Free fermions in disguise: an open chain of eight spins with multi-spin terms

Each site has a spin ½ with Pauli matrices X, Y, Z, and a string is a product of these. Enclose the lowest eigenvalue E₀ of
  (a) H = −3X₁ − 3Z₁X₂ − 3Z₁Z₂X₃ − Z₃X₄ − 2Z₄X₅ − 2Z₄Z₅X₆ − 3Z₅Z₆X₇ − 2Z₆Z₇X₈
  (b) H = −2X₁ − 2Z₁X₂ − Z₁Z₂X₃ − 2Z₃X₄ − Z₄X₅ − Z₄Z₅X₆ − Z₅Z₆X₇ − 2Z₆Z₇X₈
  (c) H = −X₁ − Z₁X₂ − Z₁Z₂X₃ − Z₃X₄ − Z₄X₅ − Z₄Z₅X₆ − Z₅Z₆X₇ − Z₆Z₇X₈
  (d) H = −X₁ − Z₁X₂ − 2Z₁Z₂X₃ − Z₃X₄ − 2Z₄X₅ − 2Z₄Z₅X₆ − Z₅Z₆X₇ − 2Z₆Z₇X₈

Bounds, including intermediate ones, are rounded outwards (lower ones down, upper ones up). Percentages come from the rounded numbers as printed.

(a) A sum Σ aP of mutually anticommuting strings squares to Σ a², so it is at least −√(Σ a²). Splitting the terms into such groups,
  −3X₁ − 3Z₁X₂ − 3Z₁Z₂X₃ ≥ −√(9 + 9 + 9) = −3√3
  −Z₃X₄ − 2Z₄X₅ ≥ −√(1 + 4) = −√5
  −2Z₄Z₅X₆ − 3Z₅Z₆X₇ − 2Z₆Z₇X₈ ≥ −√(4 + 9 + 4) = −√17
and E₀ ≥ −3√3 − √5 − √17 ≥ −11.5554.

Among earlier terms, the j-th anticommutes with just those from number k on, where k = 1, 1, 3, 4, 4, 5, 6 for j = 2 to 8. As k never falls, the anticommutation graph is a unit interval graph, with no claw and no chordless cycle beyond triangles. By the theorem of Fendley and of Elman, Chapman and Flammia, the levels are then all the sums Σ ±ε, where the 1/ε² are the roots of Q(u), the sum over commuting subsets of terms of Π(−u·coefficient²). Let Qⱼ be Q for the first j terms. A subset either omits the j-th term or omits its neighbours. From Q₀ = 1,
  Q₁ = Q₀ − 9uQ₀ = 1 − 9u
  Q₂ = Q₁ − 9uQ₀ = 1 − 18u
  Q₃ = Q₂ − 9uQ₀ = 1 − 27u
  Q₄ = Q₃ − uQ₂ = 1 − 28u + 18u²
  Q₅ = Q₄ − 4uQ₃ = 1 − 32u + 126u²
  Q₆ = Q₅ − 4uQ₃ = 1 − 36u + 234u²
  Q₇ = Q₆ − 9uQ₄ = 1 − 45u + 486u² − 162u³
  Q₈ = Q₇ − 4uQ₅ = 1 − 49u + 614u² − 666u³
So x = ε² is a root of x³ − 49x² + 614x − 666:
  1.09 < ε < 1.1, where it goes from about −4.0 to 7.0
  4.48 < ε < 4.49, where it goes from about 3.8 to −9.1
  5.26 < ε < 5.27, where it goes from about −8.0 to 13

Hence E₀ ≥ −1.1 − 4.49 − 5.27 = −10.86 and E₀ ≤ −10.830, with a gap of at least 2.18 to the next distinct level. Numerically (uncertified) E₀ ≈ −10.8403, so the first bound was 6.6% too low.

(b) Grouping the terms,
  −2X₁ − 2Z₁X₂ − Z₁Z₂X₃ ≥ −√(4 + 4 + 1) = −3
  −2Z₃X₄ − Z₄X₅ ≥ −√(4 + 1) = −√5
  −Z₄Z₅X₆ − Z₅Z₆X₇ − 2Z₆Z₇X₈ ≥ −√(1 + 1 + 4) = −√6
and E₀ ≥ −3 − √5 − √6 ≥ −7.6856.

From Q₀ = 1,
  Q₁ = Q₀ − 4uQ₀ = 1 − 4u
  Q₂ = Q₁ − 4uQ₀ = 1 − 8u
  Q₃ = Q₂ − uQ₀ = 1 − 9u
  Q₄ = Q₃ − 4uQ₂ = 1 − 13u + 32u²
  Q₅ = Q₄ − uQ₃ = 1 − 14u + 41u²
  Q₆ = Q₅ − uQ₃ = 1 − 15u + 50u²
  Q₇ = Q₆ − uQ₄ = 1 − 16u + 63u² − 32u³
  Q₈ = Q₇ − 4uQ₅ = 1 − 20u + 119u² − 196u³
So x = ε² is a root of x³ − 20x² + 119x − 196 = (x − 7)(x² − 13x + 28):
  ε² = 7, so ε = √7
  ε² = 13/2 − √57/2, so 1.65 < ε < 1.651
  ε² = 13/2 + √57/2, so 3.205 < ε < 3.206

Hence E₀ ≥ −1.651 − √7 − 3.206 = −4857/1000 − √7 ≥ −7.503 and E₀ ≤ −7.500, with a gap of at least 3.3 to the next distinct level. Numerically E₀ ≈ −7.5020, so the first bound was 2.4% too low.

(c) Grouping the terms,
  −X₁ − Z₁X₂ − Z₁Z₂X₃ ≥ −√(1 + 1 + 1) = −√3
  −Z₃X₄ − Z₄X₅ ≥ −√(1 + 1) = −√2
  −Z₄Z₅X₆ − Z₅Z₆X₇ − Z₆Z₇X₈ ≥ −√(1 + 1 + 1) = −√3
and E₀ ≥ −√2 − 2√3 ≥ −4.8784.

From Q₀ = 1,
  Q₁ = Q₀ − uQ₀ = 1 − u
  Q₂ = Q₁ − uQ₀ = 1 − 2u
  Q₃ = Q₂ − uQ₀ = 1 − 3u
  Q₄ = Q₃ − uQ₂ = 1 − 4u + 2u²
  Q₅ = Q₄ − uQ₃ = 1 − 5u + 5u²
  Q₆ = Q₅ − uQ₃ = 1 − 6u + 8u²
  Q₇ = Q₆ − uQ₄ = 1 − 7u + 12u² − 2u³
  Q₈ = Q₇ − uQ₅ = 1 − 8u + 17u² − 7u³
So x = ε² is a root of x³ − 8x² + 17x − 7:
  0.73 < ε < 0.74, where it goes from about −0.061 to 0.074
  1.66 < ε < 1.67, where it goes from about 0.023 to −0.12
  2.16 < ε < 2.17, where it goes from about −0.27 to 0.075

Hence E₀ ≥ −0.74 − 1.67 − 2.17 = −4.58 and E₀ ≤ −4.550, with a gap of at least 1.46 to the next distinct level. Numerically E₀ ≈ −4.5640, so the first bound was 6.9% too low.

(d) Grouping the terms,
  −X₁ − Z₁X₂ − 2Z₁Z₂X₃ ≥ −√(1 + 1 + 4) = −√6
  −Z₃X₄ − 2Z₄X₅ ≥ −√(1 + 4) = −√5
  −2Z₄Z₅X₆ − Z₅Z₆X₇ − 2Z₆Z₇X₈ ≥ −√(4 + 1 + 4) = −3
and E₀ ≥ −3 − √5 − √6 ≥ −7.6856.

From Q₀ = 1,
  Q₁ = Q₀ − uQ₀ = 1 − u
  Q₂ = Q₁ − uQ₀ = 1 − 2u
  Q₃ = Q₂ − 4uQ₀ = 1 − 6u
  Q₄ = Q₃ − uQ₂ = 1 − 7u + 2u²
  Q₅ = Q₄ − 4uQ₃ = 1 − 11u + 26u²
  Q₆ = Q₅ − 4uQ₃ = 1 − 15u + 50u²
  Q₇ = Q₆ − uQ₄ = 1 − 16u + 57u² − 2u³
  Q₈ = Q₇ − 4uQ₅ = 1 − 20u + 101u² − 106u³
So x = ε² is a root of x³ − 20x² + 101x − 106:
  1.19 < ε < 1.2, where it goes from about −0.24 to 0.95
  2.42 < ε < 2.43, where it goes from about 0.41 to −1.1
  3.56 < ε < 3.57, where it goes from about −2.7 to 2.8

Hence E₀ ≥ −1.2 − 2.43 − 3.57 = −7.2 and E₀ ≤ −7.170, with a gap of at least 2.38 to the next distinct level. Numerically E₀ ≈ −7.1798, so the first bound was 7.0% too low.